Ten pairs in 20 levels with a shell gap, with constant pairing

A grain has 20 twofold levels at ε₁, …, ε₂₀ = 0, 1, 2, 3, 4, 5, 6, 7, 8, 9, 12, 13, 14, 15, 16, 17, 18, 19, 20, 21. With b_i† creating a pair in level i and n_i = b_i†b_i = 0 or 1, H = Σ 2ε_i n_i − Σ G_ij b_i†b_j, where G_ij = 0.8 for all i and j. Bound the lowest energy E of 20 electrons that are all paired (184,756 states).

Bounds are rounded outwards (lower ones down, upper ones up). Gaps come from the printed numbers.

The best single filling of ten levels gives E ≤ 90 − 8 = 82. Second-order perturbation theory lowers that by 0.8²/6 + 0.8²/8 + 0.8²/8 + 0.8²/10 + … (100 terms) ≈ 3.111, to 78.889, which the bounds below show to be over E. ⟨H⟩ is linear in the positive matrix P_ij = ⟨b_i†b_j⟩ of trace 10, and a single pair's energies are ≥ −4.27, 0.93, 3.09, 5.18, …, so E ≥ 10·(−4.27) = −42.70. Yang's cap of 10·11/20 = 11/2 on P's eigenvalues gives E ≥ (11/2)·(−4.27) + (9/2)·0.93 ≥ −19.30.

Projected BCS gives E ≤ 70.140 and diagonalization gives E ≤ 69.892, a gain of 12.108 on the single filling, and gaps are shares of that. Minimizing ⟨H⟩ under more and more conditions that every state obeys (⪰ 0 marks a Gram matrix) gives lower bounds:
(1) P ⪰ 0, ⟨n_i⟩ ≤ 1 and Σ⟨n_i⟩ = 10 (210 moments, 70 ms): E ≥ −22.118, gap 760%. This optimum has |P(1,2)| = 1.00, above √((1 − ⟨n₁⟩)(1 − ⟨n₂⟩)) = √((1 − 1.00)(1 − 1.00)), which (2) forbids.
(2) Holes, ⟨b_i b_j†⟩ ⪰ 0 (210 moments, 90 ms): E ≥ 46.708, gap 191%.
(3) Positive density matrices for all 190 sets of two levels (400 moments, 0.5 s): E ≥ 46.708, no gain to these digits.
(4) ⟨n_i n_j⟩ ⪰ 0 and Σ_j ⟨n_i n_j⟩ = 10⟨n_i⟩ (400 moments, 0.5 s): E ≥ 69.163, gap 6.0%.
(5) The 40 matrices ⟨m b_i†b_j + (1 − m) b_j b_i†⟩ ⪰ 0, with m = n_k or 1 − n_k and i, j ≠ k (400 moments, 0.9 s): E ≥ 69.163, no gain to these digits.
At (5), dropping (2) gives 69.014, (3) gives 48.430 and (4) gives 60.378.

Some of the moments at some of these optima (uncertified), beside the trial states':
optimum | (1) | (2) | (4) | projected BCS | diagonalization
⟨n₁⟩ | 1.00 | 0.77 | 0.94 | 0.94 | 0.94
⟨n₇⟩ | 1.00 | 0.50 | 0.84 | 0.83 | 0.84
⟨n₈⟩ | 0.77 | 0.50 | 0.80 | 0.79 | 0.80
⟨n₉⟩ | 0.56 | 0.50 | 0.74 | 0.73 | 0.74
⟨n₁₀⟩ | 0.43 | 0.50 | 0.67 | 0.65 | 0.66
⟨n₁₁⟩ | 0.22 | 0.50 | 0.33 | 0.35 | 0.34
⟨n₁₂⟩ | 0.19 | 0.50 | 0.26 | 0.27 | 0.26
⟨n₁₃⟩ | 0.16 | 0.50 | 0.20 | 0.21 | 0.20
⟨n₁₄⟩ | 0.14 | 0.50 | 0.16 | 0.17 | 0.16
⟨n₂₀⟩ | 0.07 | 0.23 | 0.06 | 0.06 | 0.06
P(10,1) | 0.65 | 0.33 | 0.11 | 0.12 | 0.11
P(10,9) | 0.49 | 0.50 | 0.22 | 0.23 | 0.22
P(10,11) | 0.31 | 0.50 | 0.31 | 0.26 | 0.26
P(10,12) | 0.28 | 0.50 | 0.27 | 0.24 | 0.24
P(10,20) | 0.17 | 0.33 | 0.11 | 0.12 | 0.12
P's top eigenvalue | 10.00 | 8.56 | 3.08 | 3.07 | 3.04

So E is 69.163 to 69.892, with the lower bound from step (4), whose own certificate isn't printed. Other sectors are bounded by separate runs of step (5) and of the trial states. With levels 10 and 11 blocked by single electrons (energy 9 + 12) and nine pairs in the rest, the total is 79.632 to 80.086. Breaking that pair changes the energy by 9.740 to 10.923, against 3 without interaction. With levels 9 and 11 blocked by single electrons (energy 8 + 12) and nine pairs in the rest, the total is 80.229 to 80.712. Breaking that pair changes the energy by 10.337 to 11.549, against 4 without interaction.